Consistent marginals for the spin-(½, ½, 1) Heisenberg triangular tube

Each cell n ∈ ℤ has spins aₙ, bₙ and cₙ of lengths ½, ½ and 1 (ħ = 1), and

H = Σₙ [aₙ·aₙ₊₁ + bₙ·bₙ₊₁ + cₙ·cₙ₊₁ − 0.25 (aₙ·bₙ + bₙ·cₙ + aₙ·cₙ)].

Bound the ground-state energy per cell, e, by requiring a cluster's density matrix to look translation invariant.

Gaps and percentages come from the printed, rounded numbers, unless stated otherwise.

On the consecutive sites b₁, c₁, a₂, b₂, c₂, a₃, b₃, c₃ (written b₁…c₃), sharing each term equally among its copies gives

K = a₂·a₃ + (1/2) (b₁·b₂ + b₂·b₃ + c₁·c₂ + c₂·c₃) − (1/8) (a₂·b₂ + a₃·b₃ + a₂·c₂ + a₃·c₃) − (1/12) (b₁·c₁ + b₂·c₂ + b₃·c₃),

whose translates add up to H. The lowest sectors of K begin at −2.681 for total spin ½ (43 multiplets), −2.84331 for 3/2 (59) and −2.105 for 5/2 (46). So e ≥ −2.8434 (bounds are verified and rounded outwards). Averaged over translations, the true state has the same reduced density matrix (marginal) on b₁…c₂ and b₂…c₃, and minimizing ⟨K⟩ under that condition raises the bound to −2.8098. To see what matters, each row below requires one more operator to have the same mean on all its copies in the cluster. Each was picked for its gain and simplicity, from up to 13 tried at that step.

operator | copies' means in the previous optimal density matrix | e ≥ | part of the full gain so far | lost if only this row is dropped (from unrounded values)
bₙ·cₙ | 0.34, 0.22, 0.34 | −2.8122 | 93% | 94%
aₙ·cₙ | 0.155, 0.173 | −2.8114 | 95% | 2%
bₙ·cₙ₊₁ | −0.234, −0.266 | −2.8109 | 97% | 0.6%
bₙ·aₙ₊₁ | −0.061, −0.073 | −2.8106 | 98% | 0.8%
cₙ·bₙ₊₁ | −0.255, −0.238 | −2.8104 | 98% | 0.6%

The multipliers of these conditions add terms that cancel between translates. Rounded, they give the certificate

K′ = a₂·a₃ + 0.5 b₁·b₂ + 0.5 b₂·b₃ + 0.5 c₁·c₂ + 0.5 c₂·c₃ − 0.125 a₂·b₂ − 0.125 a₃·b₃ + 0.06 b₁·c₁ − 0.39 b₂·c₂ + 0.08 b₃·c₃ − 0.2 a₂·c₂ − 0.05 a₃·c₃ + 0.02 b₁·c₂ − 0.02 b₂·c₃ + 0.04 b₁·a₂ − 0.04 b₂·a₃ − 0.02 c₁·b₂ + 0.02 c₂·b₃.

The lowest sectors of K′ begin at −2.8096 for total spin ½, −2.8106 for 3/2 and −2.062 for 5/2. So e ≥ −2.8106. The last row's −2.8104 uses the multipliers before rounding, and the full −2.8098 uses all the conditions, in separate certificates.

Matrix-product states of bond dimension χ give e ≤ −2.101 (χ = 2), −2.264 (χ = 4), −2.375 (χ = 8), −2.401 (χ = 16) and −2.414 (χ = 32). The best product state found has −1.813, so the correlation energy is about 0.601. The table's three lower bounds impose no condition, equal means for the terms of H, and equal marginals. The gap from the third to −2.414 is given relative to the correlation energy.

best cluster tried of each length | states | no condition | terms of H | marginals | gap | time
a₁…c₂ | 144 | −3.538 | −3.538 | −3.538 | 187% | 0.08 s
c₁…c₃ | 432 | −3.047 | −3.045 | −3.045 | 105% | 0.2 s
b₁…c₃ | 864 | −2.8434 | −2.8113 | −2.8098 | 66% | 0.3 s
a₁…c₃ | 1728 | −2.656 | −2.585 | −2.582 | 28% | 0.6 s
c₁…c₄ | 5184 | −2.663 | −2.583 | −2.579 | 27% | 9 s

Hence −2.579 ≤ e ≤ −2.414. The lower bound comes from the marginals on c₁…c₄, by a separate certificate that is not printed. On c₁…c₄, operators outside H close 2% of the gap left at −2.583.

uncertified mean (a selection) | optimum on 8 spins | on 10 | trial state
aₙ·aₙ₊₁ | −0.728 | −0.478 | −0.421
bₙ·bₙ₊₁ | −0.484 | −0.478 | −0.420
cₙ·cₙ₊₁ | −1.482 | −1.472 | −1.366
aₙ·bₙ | 0.068 | 0.116 | 0.163
bₙ·cₙ | 0.235 | 0.245 | 0.334
aₙ·cₙ | 0.158 | 0.245 | 0.333
bₙ·cₙ₊₁ | −0.244 | −0.257 | −0.343
bₙ·aₙ₊₁ | −0.072 | −0.119 | −0.170

The optimum has entropy 2.47 bits on b₁…c₃ but 3.89 on b₁…c₂, a drop that no translation-invariant state can have. On c₁…c₄ the drop is 1.8 bits.

With coefficient g on O = aₙ·bₙ + bₙ·cₙ + aₙ·cₙ, equal marginals within a₁…c₃ and freshly optimized trial states with χ ≤ 16 give:

g | e ≥ | e ≤ | product state | gap | ⟨O⟩ at the optimum | in the trial state
−0.125 | −2.522 | −2.304 | −1.656 | 34% | 0.338 | 0.680
−0.25 | −2.582 | −2.401 | −1.813 | 31% | 0.613 | 0.848
−0.375 | −2.671 | −2.514 | −1.969 | 29% | 0.802 | 0.953
−0.5 | −2.780 | −2.638 | −2.125 | 28% | 0.924 | 1.021
−0.75 | −3.030 | −2.904 | −2.438 | 27% | 1.058 | 1.104